A wire network of eight cells at flux 1/10 per square

1 2 · ·
1 3 3 ·
1 3 4 ·
5 6 7 8

Equal digits mark the unit squares of one cell, and thin wires follow the cells' outlines. With f = 1/10 flux quanta per square, bound the lowest eigenvalue λ of (−i d/ds − a)², where a is the vector potential along a wire and junctions are Kirchhoff. In a superconductor, λ sets the Little–Parks shift of Tc.

Bounds are rounded outwards (lower ones down, upper ones up). Percentages come from the printed bounds.

From the picture's lower left corner, the junctions are at A(1, 4), B(1, 3), C(2, 3), D(3, 2), E(0, 1), F(1, 1), G(2, 1), H(3, 1), I(1, 0), J(2, 0), K(3, 0). A ring of length P whose flux is δ from an integer costs at least (2πδ/P)². Share out each wire's kinetic energy among rings:

cells enclosed | wires | P | flux | level | share | share×level ≥
2 | AB AC BC | 4 | 1/10 | π²/400 | 1/6 | 0.0041
4 | DG DH GH | 4 | 1/10 | π²/400 | 1/6 | 0.0041
8 | HK HK′ | 4 | 1/10 | π²/400 | 1/2 | 0.0123
1, 3 | AB AE BC CD DG EF FG | 12 | 3/5 | π²/225 | 1/3 | 0.0146
1, 5 | AB AE BF EI FI | 10 | 2/5 | 4π²/625 | 1/6 | 0.0105
4, 7 | DG DH GJ HK JK | 6 | 1/5 | π²/225 | 1/3 | 0.0146
1, 2, 5 | AC AE BC BF EI FI | 12 | 1/2 | π²/144 | 1/3 | 0.0228
2, 3, 6 | AB AC BF CD DG FI GJ IJ | 12 | 1/2 | π²/144 | 1/6 | 0.0114
3, 4, 7 | BC BF CD DH FG GJ HK JK | 10 | 1/2 | π²/100 | 1/6 | 0.0164
2, 3, 4, 6 | AB AC BF CD DH FI GH GJ IJ | 12 | 3/5 | π²/225 | 1/6 | 0.0073
5, 6, 7, 8 | EF EI FG GH HK′ IJ JK | 10 | 2/5 | 4π²/625 | 1/2 | 0.0315
1, 2, 3, 4, 6 | AC AE CD DH EF FI GH GJ IJ | 14 | 9/10 | π²/4900 | 1/6 | 0.0003

No wire's shares may exceed 1 in all, and each wire collects share×level from every ring through it. The phase θ is for later.

wire | cells beside it | ℓ | θ = 2πf∫x dy | share used | cost per probability
AB | 1, 2 | 1 | −π/5 | 1 | 0.0041 + 0.0146 + 0.0105 + 0.0114 + 0.0073 = 0.0479
AC | 2 | 2 | −2π/5 | 1 | 0.0041 + 0.0228 + 0.0114 + 0.0073 + 0.0003 = 0.0459
AE | 1 | 4 | 0 | 1 | 0.0146 + 0.0105 + 0.0228 + 0.0003 = 0.0482
BC | 2, 3 | 1 | 0 | 1 | 0.0041 + 0.0146 + 0.0228 + 0.0164 = 0.0579
BF | 1, 3 | 2 | −2π/5 | 1 | 0.0105 + 0.0228 + 0.0114 + 0.0164 + 0.0073 = 0.0684
CD | 3 | 2 | −3π/5 | 1 | 0.0146 + 0.0114 + 0.0164 + 0.0073 + 0.0003 = 0.0500
DG | 3, 4 | 2 | −2π/5 | 1 | 0.0041 + 0.0146 + 0.0146 + 0.0114 = 0.0447
DH | 4 | 1 | −3π/5 | 1 | 0.0041 + 0.0146 + 0.0164 + 0.0073 + 0.0003 = 0.0427
EF | 1, 5 | 1 | 0 | 1 | 0.0146 + 0.0315 + 0.0003 = 0.0464
EI | 5 | 2 | 0 | 1 | 0.0105 + 0.0228 + 0.0315 = 0.0648
FG | 3, 6 | 1 | 0 | 1 | 0.0146 + 0.0164 + 0.0315 = 0.0625
FI | 5, 6 | 1 | −π/5 | 1 | 0.0105 + 0.0228 + 0.0114 + 0.0073 + 0.0003 = 0.0523
GH | 4, 7 | 1 | 0 | 1 | 0.0041 + 0.0073 + 0.0315 + 0.0003 = 0.0432
GJ | 6, 7 | 1 | −2π/5 | 1 | 0.0146 + 0.0114 + 0.0164 + 0.0073 + 0.0003 = 0.0500
HK | 7, 8 | 1 | −3π/5 | 1 | 0.0123 + 0.0146 + 0.0164 = 0.0433
HK′ | 8 | 3 | −4π/5 | 1 | 0.0123 + 0.0315 = 0.0438
IJ | 6 | 1 | 0 | 1 | 0.0114 + 0.0073 + 0.0315 + 0.0003 = 0.0505
JK | 7 | 1 | 0 | 1 | 0.0146 + 0.0164 + 0.0315 = 0.0625

The cheapest wire bounds the whole, so λ ≥ 0.0427, set by DH. From above, London's trial state has constant modulus. If its phase winds (0, 0, 1, 0, 0, 0, 0, 0) times around the cells, its loop currents 2πj obey Kirchhoff's equations, with lengths as resistances and winding − flux as the source:

8j₁ − j₂ − 2j₃ − j₅ = −3/10
−j₁ + 4j₂ − j₃ = −1/10
−2j₁ − j₂ + 8j₃ − 2j₄ − j₆ = 1 − 3/10
−2j₃ + 4j₄ − j₇ = −1/10
−j₁ + 4j₅ − j₆ = −1/10
−j₃ − j₅ + 4j₆ − j₇ = −1/10
−j₄ − j₆ + 4j₇ − j₈ = −1/10
−j₇ + 4j₈ = −1/10

Thus j ≈ (−0.02405, −0.01149, 0.07809, 0.00438, −0.03712, −0.02443, −0.03868, −0.03467), and Σj×(right side) ≈ 0.07608. Times 4π², over the total length 28, this gives λ ≤ 0.1073. The windings (1, 0, 0, 0, 0, 0, 0, 0) give the next-lowest value, 0.1275.

Solving on each wire gives an exact count. The levels below k² number Σ⌊kℓ/π⌋ plus the negative pivots of the Hermitian matrix with diagonal Σ cot kℓ and off-diagonals −Σexp(iθ)/sin kℓ.

Here every kℓ is below π, so only the pivots count.

k | pivots, A to K | count
0.297 | 5.15, 5.75, 2.19, 4.77, 4.35, 7.37, 9.31, 6.10, 4.38, 4.58, 0.0023 | 0
0.2971 | 5.15, 5.75, 2.19, 4.77, 4.35, 7.37, 9.30, 6.10, 4.38, 4.58, −0.0016 | 1

The count gives 0.088209 ≤ λ ≤ 0.088269. The rings reach 48% of that upper bound, and London's exceeds it by 22%.

The three methods at this and other fields:

flux f | rings' bound, best shares | λ | London's bound | windings
1/20 | 0.0177 | 0.0339 to 0.0340 | 0.0350 | (0, 0, 0, 0, 0, 0, 0, 0)
1/10 | 0.0449 | 0.088209 to 0.088269 | 0.108 | (0, 0, 1, 0, 0, 0, 0, 0)
1/5 | 0.0639 | 0.133 to 0.134 | 0.162 | (1, 0, 1, 0, 0, 0, 0, 0)
3/10 | 0.0580 | 0.154 to 0.155 | 0.274 | (1, 0, 1, 0, 0, 0, 1, 0)
2/5 | 0.0554 | 0.227 to 0.228 | 0.408 | (1, 0, 2, 0, 0, 0, 1, 0)
1/2 | 0.108 | 0.254 to 0.255 | 0.442 | (2, 0, 1, 1, 0, 1, 0, 1)